Lower bounds from spin-reflection positivity for a 12-site piece of the triangular lattice in the attractive Hubbard model

The sites, with one orbital each, lie on a triangular grid:

 1   2   3   4   5   6
   7   8   9  10  11
        12

The 21 nearest-neighbour bonds are 1–2–3–4–5–6, 7–8–9–10–11, 1–7, 2–7, 2–8, 3–8, 3–9, 4–9, 4–10, 5–10, 5–11, 6–11, 8–12 and 9–12. The Hamiltonian is H = −t Σ hᵢⱼ + U Σ nᵢ↑nᵢ↓, where hᵢⱼ = Σσ (c†ᵢσ cⱼσ + h.c.) hops along a bond. Here t = −1 and U = −6, so energies are in units of |t|.

E(N) is the lowest energy of this finite lattice model with N electrons. We certify E(8) and its even neighbours.

Bounds are rounded outwards (lower ones down, upper ones up), unless marked ≈. Differences and percentages come from the printed numbers, and errors marked < are rounded up.

Every multiplet of 8 electrons has a state with four of each spin. Its amplitudes form a 495×495 matrix W, indexed by the up and down occupations a and b. H acts as L(W) = TW + WT + D∘W, where T is the one-body operator for four spinless fermions, ∘ multiplies entries and D(a, b) = −6a·b. So D is minus a Gram matrix.

Replacing a Hermitian W by |W| can't raise that term and changes no other, so some lowest state has W₀ ⪰ 0 (Lieb). If W ≻ 0 and L(W) ⪰ eW, then E(8) tr(W₀W) = tr(W₀L(W)) ≥ e tr(W₀W). This matrix form of Barta's bound needs only 495×495 factorizations for 245,025 amplitudes. The one-electron levels are −2.100, −2.044, −1.690, −1.428, −1, −0.676, −0.501, 0.220, 0.734, 1.752, 2.876 and 3.857. W = 1 has L(W) = 2T − 24, so the lowest four give e ≈ 2×(−7.262) − 24 = −38.524. The best determinant found gives −28.35367 and a converged Lanczos vector −29.73989. Errors below are measured from the latter, as shares of the correlation energy between the two, 1.38622.

The matrix exp(−βT) is a number-projected BCS state, and multiplying its entries by exp(−gD), a Gutzwiller factor, keeps it positive. With tr W² = 1 and δ = 10⁻⁷ added to the diagonal, the largest e and the Rayleigh quotient bracket E(8) (a dash is below −100):

β | g = 0 | g = 0.05 | g = 0.1 | g = 0.2 | g = 0.3
0.15 | [−33.6, −28.1] | [−34.6, −27.4] | [−35.5, −26.7] | [−36.7, −25.6] | [−37.5, −24.9]
0.3 | [−39.3, −29.14] | [−32.0, −28.90] | [−33.2, −28.2] | [−35.2, −26.7] | [−36.6, −25.6]
0.4 | [−65, −29.00] | [−30.9, −29.26] | [−32.1, −28.84] | [−34.4, −27.3] | [−36.0, −26.0]
0.7 | [–, −27.8] | [−48, −29.14] | [−30.9, −29.45] | [−32.7, −28.3] | [−34.7, −26.7]
1.5 | [–, −25.4] | [−68, −27.7] | [−41, −28.98] | [−33.1, −28.90] | [−33.5, −27.4]
3 | [–, −23.8] | [−81, −26.2] | [−51, −27.9] | [−41, −28.6] | [−38.3, −27.5]

The best lower bound here, at β = 0.7 and g = 0.1, errs by 84%, and the best upper bound, at the same point, by 21%. Lanczos vectors grown from W = 1 needn't be positive, so δ is tuned for their lower bounds.

steps | least eigenvalue of W | δ | E(8) ≥ | error | E(8) ≤ | error
4 | −0.01 | 0.03 | −32.19 | 177% | −29.156 | 42%
8 | −0.005 | 0.03 | −31.32 | 114% | −29.579 | 12%
12 | −0.004 | 0.03 | −32.90 | 228% | −29.704 | 2.6%
16 | 10⁻⁴ | 0.003 | −31.95 | 159% | −29.7330 | 0.50%
24 | 9×10⁻⁵ | 0.001 | −30.35 | 44% | −29.73965 | 0.017%
32 | 10⁻⁴ | 3×10⁻⁴ | −29.88 | 10% | −29.73986 | 0.0022%
48 | 8×10⁻⁵ | 10⁻⁵ | −29.7449 | 0.36% | −29.73989 | <0.0008%

After 134 Lanczos steps, W's eigenvalues begin 0.446, 0.315, 0.257, 0.245 and 0.200. With δ = 10⁻⁹ it proves −29.73990 ≤ E(8) ≤ −29.73989, in 1.8 s. Other sectors go the same way.

N | size of W | free electrons | E(N) ≥ | E(N) ≤ | E(N) − E(N − 2)
2 | 12 | −4.200 | −7.7210 | −7.7209 | –
4 | 66 | −8.288 | −15.2619 | −15.2618 | [−7.5410, −7.5408]
6 | 220 | −11.668 | −22.6040 | −22.6039 | [−7.3422, −7.3420]
8 | 495 | −14.524 | −29.7399 | −29.7398 | [−7.1360, −7.1358]
10 | 792 | −16.524 | −36.6516 | −36.6515 | [−6.9118, −6.9116]
12 | 924 | −17.876 | −43.2951 | −43.2950 | [−6.6436, −6.6434]

So at N = 8 the next pair costs 0.2240 to 0.2244 more than the last, against 0.856 for free electrons.